The transverse-field Ising model on a 12-site fragment of the body-centred cubic lattice, at Γ = 1.5

With Pauli matrices on 12 sites, H = C − Γ Σ Xᵢ and C = Σ J ZᵢZⱼ over 20 bonds:
J = 2 on 3–8, 4–7, 7–11, 8–12
J = 1 on 3–7, 4–8, 5–11, 6–11, 9–12, 10–12
J = −1 on 1–3, 1–4, 2–3, 2–4, 3–5, 3–6, 4–9, 4–10, 7–12, 8–11
Bound the lowest energy E₀.

Bounds are rounded outwards (lower ones down, upper ones up), and the values g(b) are rounded down before they are summed. Errors come from the printed bounds.

C is least, −16, in 10 configurations, such as {4,8,9,10,11} down, which frustrates 1–4, 2–4, 3–7, 4–8. So −16 − 12×1.5 = −34 ≤ E₀ ≤ −18, the energy with every X = 1. Give each site half of its bonds' energy, of size at most ½Σ|J|. Xᵢ anticommutes with that, so E₀ ≥ −6×√(1.5² + 1²) − 2×√(1.5² + 2.5²) − 2×√(1.5² + 3²) − 2×√(1.5² + 3.5²) ≥ −30.972. That ignores frustration. Sharing out only 0.6C, and bounding the rest by C's minimum, E₀ ≥ −0.4×16 − 6×√(1.5² + 0.6²) − 2×√(1.5² + 1.5²) − 2×√(1.5² + 1.8²) − 2×√(1.5² + 2.1²) ≥ −30.184.

No off-diagonal element is positive, so E₀ ≥ min Hψ/ψ over configurations, for any ψ > 0 (Barta). Take ψ = r^(C/2) with r = 0.784. If flipping site i raises C by 2bᵢ, then Hψ/ψ = Σ g(bᵢ) with g(b) = −b/2 − 1.5×0.784ᵇ, which is at least −3.774 at b = 7, −3.349 at 6, −2.945 at 5, −2.567 at 4, −2.223 at 3, −1.922 at 2, −1.676 at 1, −1.5 at 0, −1.414 at −1, −1.441 at −2, −1.613 at −3, −1.971 at −4, −2.565 at −5, −3.46 at −6, −4.74 at −7. The worst configuration at each value of C:
C | configurations | down spins of the worst | Hψ/ψ
−16 | 10 | {4,8,9,10,11} | 3g(5) + 2g(4) + 4g(2) + g(1) + 2g(0) ≥ −26.333
−14 | 32 | {7,8,11} | 2g(7) + g(6) + 4g(2) + g(1) + 3g(0) + g(−1) ≥ −26.175
−12 | 80 | {7,8} | 2g(7) + 2g(4) + 2g(2) + 4g(0) + 2g(−1) ≥ −25.354
−10 | 128 | {1,8,9,10,11} | g(6) + 2g(5) + g(3) + 3g(2) + 3g(0) + g(−2) + g(−3) ≥ −24.782
−8 | 184 | {1,2,4,9,10,11} | g(7) + g(4) + g(3) + 4g(2) + g(1) + 2g(0) + g(−3) + g(−4) ≥ −24.512
−6 | 320 | {1,2,8,9,10,11} | g(6) + 2g(5) + 2g(2) + g(1) + 3g(0) + 2g(−2) + g(−5) ≥ −24.706
−4 | 432 | {4,7,8,9,11} | g(7) + g(4) + 3g(2) + 2g(1) + 2g(0) + g(−2) + g(−4) + g(−5) ≥ −24.436
−2 | 544 | {7,11} | g(5) + g(3) + 4g(2) + 3g(0) + g(−1) + g(−5) + g(−6) ≥ −24.795
0 | 636 | {4,7,8,11} | g(7) + g(4) + 2g(2) + g(1) + 2g(0) + g(−1) + 2g(−2) + g(−4) + g(−7) ≥ −25.868
2 | 544 | {5,7,11} | g(5) + 3g(2) + g(1) + 3g(0) + g(−2) + g(−3) + g(−5) + g(−6) ≥ −23.966
4 | 432 | {4,5,7,8,11} | g(5) + g(4) + g(2) + 2g(0) + 2g(−1) + 3g(−2) + g(−4) + g(−7) ≥ −24.296
6 | 320 | {1,2,9,10,11} | g(3) + 2g(2) + g(1) + 3g(0) + 2g(−2) + g(−3) + g(−6) + g(−7) ≥ −24.938
8 | 184 | {1,2,4,5,6,11} | g(4) + g(3) + 2g(0) + g(−1) + 4g(−2) + g(−3) + g(−4) + g(−7) ≥ −23.292
10 | 128 | {3,4,7,8,9,11} | g(2) + 2g(1) + 3g(0) + 3g(−2) + g(−5) + g(−6) + g(−7) ≥ −24.862
12 | 80 | {1,2,5,6,9,10} | 2g(1) + 4g(0) + 2g(−2) + 2g(−4) + 2g(−7) ≥ −25.656
14 | 32 | {3,4,7,8,11} | g(1) + 3g(0) + g(−1) + 4g(−2) + g(−6) + 2g(−7) ≥ −26.294
16 | 10 | {3,4,7,8} | 2g(−1) + 8g(−2) + 2g(−7) ≥ −23.836
So Barta's bound is E₀ ≥ −26.333.

The eigenvector certifies −23.74606 ≤ E₀ ≤ −23.74605. It has mean X ≈ 0.71, and weight ≈ 0.18 on the 10 minima of C. Optimized Barta and Rayleigh bounds, with sizes counted after symmetry, and errors from that upper end relative to the 5.74605 that it gains below −18:
  log ψ ∝ C (1 parameter): −26.326 (45%) and −23.452 (5.1%)
  a weight per bond (7 parameters): −25.978 (39%) and −23.509 (4.1%)
  + ZᵢZⱼ at distance 2 (18 parameters): −24.353 (11%) and −23.708 (0.66%)
  + all ZᵢZⱼ (22 parameters): −24.248 (8.7%) and −23.720 (0.45%)
  + any function of each bᵢ (33 parameters, 0.1 s): −23.981 (4.1%) and −23.735 (0.19%)
Minimizing ⟨H⟩ subject only to ⟨O†O⟩ ≥ 0 needs no enumeration. It gives −25.026 (22%; 71 moments) with O spanned by 1 and single Paulis, −24.953 (21%; 150 moments) with bond ZZ too and −23.825 (1.4%; 843 moments, 0.7 s) with all bond strings.

The two simple lower bounds at other fields, each retuned, with wC shared out among the sites and the rest bounded by C's minimum:
Γ | w | anticommutation ≥ | r | Barta ≥ | E₀ ≤
0.25 | 0.1 | −18.37 | 0.59 | −17.11 | −16.61
1 | 0.4 | −25.46 | 0.735 | −22.13 | −19.99
3 | 1 | −44.49 | 0.8626 | −41.37 | −38.81
10 | 1 | −122.99 | 0.9519 | −121.88 | −120.80